Bounds from closed walks for the Hubbard model of linear [N]phenylene

An infinite chain of C6H2 units is modelled by one π orbital on each of the sites A, B, C, D, E, F (carbon). Each cell's bonds, with the far end's cell offset in brackets, are of three types:
  α: A–B, A–F, C–D, D–E, with t = 2.4
  β: B–C, E–F, with t = 2.4
  γ: B–F(1), C–E(1), with t = 2.2
Coordination numbers are 2 for A and D, and 3 for B, C, E and F.

  H = −Σ_bonds t T_ij + Σ_sites U d_i,

with T_ij = Σ_σ (c†_iσ c_jσ + h.c.), n_i = n_i↑ + n_i↓ and d_i = n_i↑ n_i↓. Here U = 8. Energies are in eV. There is n = 1 electron per site, and e is the ground-state energy per site. What do closed walks prove about e and ⟨d⟩?

Bounds are rounded outwards (lower ones down, upper ones up). Gaps come from the printed bounds, as does the percentage after “at least”, which is rounded down.

The Langer–Mattis bound. The lattice is bipartite, so averaging over particle–hole conjugation makes every ⟨n_iσ⟩ = ½. Then b_iσ = (2n_i,−σ − 1)c_iσ has {b, b†} = 1 and ⟨{c, b†}⟩ = 0, so c and b obey Pauli's principle as two orbitals would. Since d = (c†b + b†c)/4 + n_σ/2, H is quadratic in them apart from U/4 per site, and a level ε of the hopping matrix gives the block [[ε, 1], [1, 0]] for each spin. Filling the negative levels gives
  e ≥ 2 − avg √(ε² + 4),
where avg is the mean over that matrix's spectrum. The Fermi sea in a staggered magnetic field ±Δ has ⟨d_i⟩ = ¼ − m_i², m_i being its staggered shift of ⟨n_i↑⟩. With |U|m² ≥ 2Δm − Δ²/|U|,
  e ≤ 2 + Δ²/8 − avg √(ε² + Δ²).

At wave number k the levels solve ε⁶ − 44.24ε⁴ + (50.688 cos k)ε³ + 377.7808ε² − (537.2928 cos k)ε − 443.252736 + 321.159168 cos 2k = 0. Let w count the walks of j steps to each site, weighted by the product of their t. Then Σw², averaged over the start, is M_2j = avg ε^2j.
  From A (and likewise D), by j:
    1: 2.4 on B, F. Σw² = 11.52.
    2: 11.52 on A; 5.76 on C, E; 5.28 on B(−1), F(1). Σw² = 254.8224.
    3: 53.088 on B, F; 27.648 on D; 25.344 on C(−1), E(1); 12.672 on A(−1), A(1). Σw² ≈ 8006.9.
  From B (and likewise C, E and F), by j:
    1: 2.4 on A, C; 2.2 on F(1). Σw² = 16.36.
    2: 16.36 on B; 10.56 on E(1); 5.76 on D, F; 5.28 on A(1). Σw² = 473.3968.
    3: 76.32 on C; 74.008 on F(1); 53.088 on A; 27.648 on E; 25.344 on D(1); 12.672 on B(−1), B(1). Σw² ≈ 15848.
Carried on to j = 6, this gives M_2 = (2 × 11.52 + 4 × 16.36)/6 = 1106/75, M_4 = (2 × 254.8224 + 4 × 473.3968)/6 ≈ 400.54, M_6 ≈ 13234, M_8 ≈ 469910, M_10 ≈ 17249000 and M_12 ≈ 645720000. Numbers marked ≈ are rounded from exact fractions, which the later steps use.

In x = ε², the square root has negative even derivatives and positive odd ones. So Gauss's quadrature overestimates its mean, and Radau's, with an extra node at x = 0, underestimates it.
  One Gauss node, at M_2: e ≥ 2 − √(1106/75 + 4) ≥ −2.3298.
  One Radau node, at M_4/M_2 ≈ 27.161 with weight M_2²/M_4 ≈ 0.54293, and Δ = 2.9: 2 + 1.05125 − (0.45707) × 2.9 − (0.54293)√(27.161 + 8.41) gives e ≤ −1.5123.
More nodes are zeros of the orthogonal polynomials P_(j+1) = εP_j − a_j P_(j−1), with a_j = 1106/75, 514897/41475, ≈12.865, ≈6.8696, ≈11.898, ≈11.982. An equation with ≈ has rounded coefficients, and the nodes solve the exact one. Each sum is of weight × square root, and its bound is certified from unrounded values.
  Gauss, to M_6: x² − 40.026x + 189.71 ≈ 0 at 5.49382 and 34.53242; 0.68136 × 3.08120 + 0.31864 × 6.20745 ≈ 4.07735, so e ≥ −2.0774.
  Radau, to M_8, Δ = 2.6: x² − 46.896x + 376.3 ≈ 0 at 10.27585 and 36.61995; 0.22664 × 2.60000 + 0.51525 × 4.12745 + 0.25811 × 6.58635 ≈ 4.41594, so e ≤ −1.5709.
  Gauss, to M_10: x³ − 58.794x² + 852.54x − 2257.3 ≈ 0 at 3.39792, 17.55555 and 37.84060; 0.50847 × 2.71991 + 0.27512 × 4.64280 + 0.21641 × 6.46843 ≈ 4.06015, so e ≥ −2.0602.
  Radau, to M_12, Δ = 2.6: x³ − 70.776x² + 1414.5x − 6766.2 ≈ 0 at 6.98253, 24.94034 and 38.85338; 0.15103 × 2.60000 + 0.49353 × 3.70709 + 0.18037 × 5.63031 + 0.17507 × 6.75377 ≈ 4.42016, so e ≤ −1.5751.
Walks of 16 steps give −2.0563 ≤ e ≤ −1.5755, and of 24 or 32 steps give −2.0556 ≤ e ≤ −1.5756, in <0.1 s. By Radau's rule the lower formula is at most −2.0555.

Anderson's bound instead spreads one cell of H − μN over equivalent terms of an operator h on the sites A0 B0 C0 D0 E1 F1, numbered from 1, and takes its lowest level over all particle numbers. Sites are named by position, so B1 is site B of cell 1. The best weights, at μ = 4, round to
  h = −9.6(T_12 + T_34)/2 − 4.77 T_23 − 0.03 T_56 − 4.4(T_26 + T_35)/2 + 16(d_1 + d_4)/2 + 32.46(d_2 + d_3)/2 − 0.46(d_5 + d_6)/2 − 8(n_1 + n_4)/2 − 16.23(n_2 + n_3)/2 + 0.23(n_5 + n_6)/2.
With 0, 1, 2, … electrons the lowest levels are about 0.00, −15.25, −27.09, −33.08, −37.714, −37.731, −37.741, −37.731, −37.714, −33.08, −27.09, −15.25, 0.00. The proved minimum gives e ≥ [−37.7412 + 4 × 6]/6 = −2.2902.
Below, U varies, and the best bounds' gap is relative to |upper bound|.
U | Langer–Mattis | cluster | upper bound | gap
2 | −2.9310 | −3.3936 | −2.8566 | 2.6%
4 | −2.5799 | −2.9740 | −2.3667 | 9.0%
8 | −2.0556 | −2.2902 | −1.5756 | 30%
16 | −1.4209 | −1.4419 | −0.8803 | 61%
32 | −0.8429 | −0.7727 | −0.4552 | 70%
The cluster is better at U = 32. At large U the two formulas tend to −(2212/75)/|U| and −(1106/75)/|U|.

At U = 8, a matrix-product state of bond dimension 100 improves the upper bound to −1.8137, so at least 49% of the gap between the two 32-step bounds lies on the upper side. Thus −2.0556 ≤ e ≤ −1.8137 eV. The lower bound comes from walks of 32 steps, by a separate certificate that is not shown. Since e is concave in U with slope ⟨d⟩, the chord to U = 16 gives ⟨d⟩ ≥ (−1.4209 + 1.8137)/8 ≥ 0.049, and that to U = 2 gives ⟨d⟩ ≤ (−1.8137 + 2.9310)/6 ≤ 0.187. Uncertified, the lower formula's slope is 0.108, and the best trial state has 0.136.